A band-filling lower bound for the Hubbard model on the anisotropic triangular lattice at n = 1

Spin-½ electrons move on an infinite two-dimensional lattice. The bond vectors, in the lattice basis, are of two types:
  α (sides): (1,0), (0,1), with t = 1
  β (one diagonal): (1,1), with t = 0.7
Each site has six bonds.

  H = −Σ_bonds t T_ij + Σ_sites U d_i,

with T_ij = Σ_σ (c†_iσ c_jσ + h.c.), n_i = n_i↑ + n_i↓ and d_i = n_i↑ n_i↓. Here U = 6. There is n = 1 electron per site, and e is the ground-state energy per site. How well does Pauli's principle for the Hubbard operators bound e?

Bounds are rounded outwards (lower ones down, upper ones up). Gaps and percentages come from the printed numbers.

All sites are equivalent, so a ground state averaged over lattice symmetries and spin rotations has ⟨n_iσ⟩ = 1/2. Split c_σ into ξ_σ = c_σ(1 − n_−σ) and η_σ = c_σ n_−σ. Their mean anticommutators are 1/2 and 1/2, with no cross term. On a site Σ_σ η†η = 2d and ξ†η = 0, so for any μ and λ, H − μN is a quadratic form in (ξ, η). Each level ε of the hopping matrix gives it the block [[ε − μ, ε − λ], [ε − λ, ε − μ + 3]]. Since 0 ≤ A†A ≤ {A, A†} for any sum A of these operators, the matching block of occupations lies between 0 and diag(1/2, 1/2). Its least energy f is the sum of the negative eigenvalues of that diagonal matrix times the form's block. They solve E² − τE + D = 0, with τ the product's trace and D its determinant. With both spins,
  e ≥ μ + 2 avg f(ε),
where avg is the mean over the levels.

The band is ε = −2 cos k₁ − 2 cos k₂ − 1.4 cos(k₁ + k₂). Let w sum the products of t over the walks of j steps from the origin to each site. By j:
    1: 1 on (−1,0), (0,−1), (0,1), (1,0); 0.7 on (−1,−1), (1,1). Σw² = 4.98.
    2: 4.98 on (0,0); 2 on (−1,−1), (−1,1), (1,−1), (1,1); 1.4 on (−2,−1), (−1,−2), (−1,0), (0,−1), (0,1), (1,0), (1,2), (2,1); 1 on (−2,0), (0,−2), (0,2), (2,0); 0.49 on (−2,−2), (2,2). Σw² = 60.9606.
    3: 11.94 on 4 sites; 9.429 on (−1,−1), (1,1); 8.4 on (0,0); 4.47 on 4 sites; 4.2 on 8 sites; 3 on 4 sites; 2.1 on 4 sites; 1.47 on 4 sites; 1 on 4 sites; 0.343 on (−3,−3), (3,3). Σw² ≈ 1106.2.
    4: 60.9606 on (0,0); 41.64 on (−1,−1), (1,1); 37.716 on 4 sites; 35.76 on (−1,1), (1,−1); 29.316 on 4 sites; 24.82 on 4 sites; 18.7204 on (−2,−2), (2,2); 11.2 on 4 sites; 9.88 on 4 sites; 9.772 on 4 sites; 8.4 on 4 sites; 6 on (−2,2), (2,−2); 5.88 on (−3,−3), (3,3); 4 on 4 sites; 2.94 on 4 sites; 2.8 on 4 sites; 1.372 on 4 sites; 1 on 4 sites; 0.2401 on (−4,−4), (4,4). Σw² ≈ 23873.
The moment M_j = avg ε^j is (−1)^j w at the start, and M_2j = Σw². These and longer walks give M_1 = 0, M_2 = 4.98, M_3 = −8.4, M_4 = 60.9606, M_5 = −209.16, M_6 ≈ 1106.2, M_7 ≈ −4809.9 and M_8 ≈ 23873. Numbers marked ≈ are rounded from exact fractions, which the later steps use.

A site's |t| add up to 5.4, so x = ε/5.4 lies in [−1, 1], and any polynomial p(x) ≤ f there gives a bound. It suffices that p ≤ 0, p ≤ τ and p² − τp + D ≥ 0, which exact root isolation confirms. The mean of x^j is M_j/5.4^j, shown rounded where it is long.
  μ = 1.5, λ = 0: τ = ε, D = −0.5625, p = −2.712x² + 2.7x − 0.882, and 1.5 + 2(−0.882 − 2.712 × 83/486) gives e ≥ −1.1904.
  μ = 1.6, λ = 0.5: τ = ε − 0.1, D = 0.2ε − 0.6225, p = 0.053x⁴ − 1.484x³ − 2.995x² + 3.436x − 0.901, and 1.6 + 2(−0.901 − 2.995 × 83/486 − 1.484 × (−0.053346) + 0.053 × 0.071693) gives e ≥ −1.0591.
  μ = 1.9, λ = 0.4: τ = ε − 0.4, D = −0.5625, p = −1.459x⁶ + 0.712x⁵ + 3.183x⁴ − 1.028x³ − 3.797x² + 3.278x − 1, and 1.9 + 2(−1 − 3.797 × 83/486 − 1.028 × (−0.053346) + 3.183 × 0.071693 + 0.712 × (−0.045552) − 1.459 × 0.044614) gives e ≥ −1.0259.
For the last, with each entry rounded from its exact value:
ε | τ | D | roots | f | p
−5.4 | −5.800 | −0.563 | −5.895, 0.095 | −5.895 | −6.035
−4.05 | −4.450 | −0.563 | −4.573, 0.123 | −4.573 | −4.582
−2.7 | −3.100 | −0.563 | −3.272, 0.172 | −3.272 | −3.306
−1.35 | −1.750 | −0.563 | −2.027, 0.277 | −2.027 | −2.029
0 | −0.400 | −0.563 | −0.976, 0.576 | −0.976 | −1.000
1.35 | 0.950 | −0.563 | −0.413, 1.363 | −0.413 | −0.421
2.7 | 2.300 | −0.563 | −0.223, 2.523 | −0.223 | −0.240
4.05 | 3.650 | −0.563 | −0.148, 3.798 | −0.148 | −0.195
5.4 | 5.000 | −0.563 | −0.110, 5.110 | −0.110 | −0.111

Upper bounds come from trial states. Uncorrelated sites, filled at random so as to minimize just the on-site terms, have energy 0. A Hartree–Fock state in a doubled cell (local spins up to 0.41, hardly any net spin) gives e ≤ −0.5926. Separate strips holding 5/6 of the bonds, in matrix-product states of bond dimension 120, give e ≤ −0.5910. A gap is the distance from a lower bound to −0.5926, relative to the energy 0.5926 gained over the uncorrelated sites.

Higher degrees use longer walks:
highest degree allowed | μ | λ | lower bound | gap | seconds
2 | 1.5 | 0 | −1.1904 | 101% | 0.2
4 | 1.6 | 0.5 | −1.0591 | 79% | 0.2
6 | 1.9 | 0.4 | −1.0259 | 73% | 0.3
8 | 2 | 0.41 | −0.9988 | 69% | 0.4
12 | 1.95 | 0.4 | −0.9967 | 68% | 0.5
16 | 1.93 | 0.41 | −0.9961 | 68% | 0.8
24 | 1.92 | 0.41 | −0.9959 | 68% | 3

Bounding the two parts of H separately gives −1.8171 for the free band (at degree 24) and 0 for the on-site term, a gap of 207%. The table's last row closes 67% of that. With λ = μ, so that no multiple of ξ†η = 0 is added to H − μ Σ c†c, degree 24 gives −1.3172 in place of −0.9959.

Anderson's bound instead spreads one cell of H − μN over equivalent terms of an operator h on the sites 00 01 02 10 11 12, numbered from 1, and takes its lowest level over all particle numbers. Sites are named by position, so 10 is the site at (1,0). The best weights, at μ = 3.54, round to
  h = −0.68(T_12 + T_56)/2 − 0.37(T_14 + T_36)/2 − 0.46(T_23 + T_45)/2 − 0.49 T_25 − 0.7(T_15 + T_26)/2 + 1.91(d_1 + d_6)/2 + 3.58(d_2 + d_5)/2 + 0.51(d_3 + d_4)/2 − 1.04(n_1 + n_6)/2 − 2.22(n_2 + n_5)/2 − 0.28(n_3 + n_4)/2.
With 0, 1, 2, … electrons the lowest levels are about 0.00, −1.98, −3.60, −4.15, −4.60, −4.681, −4.685, −4.62, −4.47, −3.96, −3.31, −2.30, −1.08. The proved minimum gives e ≥ −4.6854 + 3.54 = −1.1454. A separate certificate, not shown, has less rounded coefficients, and its own minimum over all particle numbers gives −1.1451.
Below, n varies, and new upper bounds are from mean-field states.
n | separate parts | degree 24 | cluster | upper bound
1/4 | −1.0727 | −1.0474 | −1.2934 | −0.9741
1/2 | −1.6625 | −1.5084 | −1.9679 | −1.2787
3/4 | −1.8791 | −1.4623 | −1.8579 | −1.0965
1 | −1.8171 | −0.9959 | −1.1451 | −0.5926
The cluster never beats the degree-24 bound here.

Result: −0.9959 ≤ e ≤ −0.5926, a gap of 68%. The lower bound comes from band filling at degree 24, by a separate certificate that is not shown.